Stark shift of 2,3-dihydro-1H-silole at 120 kV/cm

Treat 2,3-dihydro-1H-silole (SMILES C1=C[SiH2]CC1) as a rigid rotor with principal axes a, b and c, ignoring nuclear spin. Its calculated dipole (B3LYP/def2-SVPD) is 1 D along the a axis and 0.31 D along the b axis. With no angular momentum about the field, a state is a function of the field's direction n = (x, y, z) in the frame (a, b, c). In GHz, with its rounded rotational constants, a coupling of 0.5034 per D·kV/cm and L = −i n×∇ on the unit sphere,

H = 6.02 L_x² + 4.36 L_y² + 2.69 L_z² − 60.4x − 18.7y.

Bound its lowest eigenvalue E, and how well 120 kV/cm orients the dipole. All claims are about this model, not about experiment.

Bounds, including derived ones and any figure marked "at least", are rounded outwards (lower ones down, upper ones up), and the field term's minimum is rounded down. Gaps and percentages come from the printed bounds.

The field term alone gives E ≥ −63.2286. To use the kinetic energy, take Barta's bound E ≥ min Hψ/ψ with ψ = exp(k·n). The linear part of this local energy is (7.05k_x − 60.4)x + (8.71k_y − 18.7)y, when k_z = 0, and the rest is −6.02(n×k)_x² − 4.36(n×k)_y² − 2.69(n×k)_z². Cancelling the linear part, with k ≈ (8.57, 2.15, 0), proves E ≥ −348, worse than before. The better choice k = (2.35, 0.7, 0) has

Hψ/ψ ≈ −43.833x − 12.603y − 1.318x² + 8.85xy − 14.856y² − 27.028z².

Add 27.03(x² + y² + z² − 1), which is zero, and complete the squares:

25.71(x + 0.1721y − 0.8524)² + 11.41(y − 0.2217)² + 0.0021z² − 46.272.

Done in exact fractions, this gives E ≥ −46.28.

From above, k = (2.85, 0.8, 0) has |⟨n⟩| = coth 2|k| − 1/(2|k|) = 0.831104, with |k| = 2.96015, and energy (0.831104/2.96015)(3.525·2.85² + 4.355·0.8² − 60.4·2.85 − 18.7·0.8). Hence E ≤ −43.70.

For a convergent ladder, keep the spherical harmonics up to J, and within the rest replace the field term by its minimum, about −63.2286. That lowers H and leaves only shell J + 1 coupled; higher shells lie above 2.69(J + 2)(J + 3) − 63.2286. At J = 0 the coupled levels solve E = −60.4²/[3(−56.18 − E)] − 18.7²/[3(−54.52 − E)], the rest of shell 1 lies at −52.85, and the bound is the least of all these.

J | lower | Ritz (upper) | gap/|E| | time
0 | −75 | 0 | 171% | 4 ms
1 | −64 | −33 | 71% | 6 ms
2 | −50.1 | −41.6 | 19% | 7 ms
3 | −44.27 | −43.54 | 1.7% | 7 ms
4 | −43.840 | −43.801 | 0.089% | 8 ms
5 | −43.8229 | −43.8214 | 0.0034% | 8 ms
6 | −43.822325 | −43.822291 | 7.8×10⁻⁵% | 10 ms
7 | −43.822316 | −43.822315 | 2.3×10⁻⁶% | 10 ms

So the exponentials miss E by 5.6% from below and 0.28% from above, and the ladder passes them at J = 3 and J = 4. Second-order perturbation theory, −(60.4²/7.05 + 18.7²/8.71)/3 = −186, is too low by at least 140. Harmonic libration about the field, with quanta 18.44 and 23.87, gives half their sum less 63.2286, or −42.07, too high by at least 1.7. Taken alone, the dipole along a gives [−41.629, −41.628] and the dipole along b gives [−8.2892, −8.2891]; their sum is too low by at least 6.0.

E is concave in the field, and its slope against the relative field is −√(60.4² + 18.7²)⟨cos⟩, for the angle between dipole and field. At 118.8 and 121.2 kV/cm it is at least −43.29649 and −44.34869, against at most −43.82231 midway. So (−43.29649 + 43.82231)/0.01 ≤ √(60.4² + 18.7²)⟨cos⟩ ≤ (−43.82231 + 44.34869)/0.01, and for 2,3-dihydro-1H-silole ⟨cos⟩ lies in [0.83161, 0.83251]. The last Ritz state has ⟨n⟩ = (0.8, 0.231, 0), uncertified, for a dipole along (0.955, 0.296, 0). The next eigenvalue of this H, 7.05 above E without a field, lies in [−22.69459, −22.69457] by the last row's matrices, which is 21.1277 to 21.1278 above it.

Gaps and ratios use the printed bounds unless stated. Intermediate decimals and uncertified values are each rounded from full precision. The comparisons with E use the table's best bounds, which are tighter than the worked exponentials'.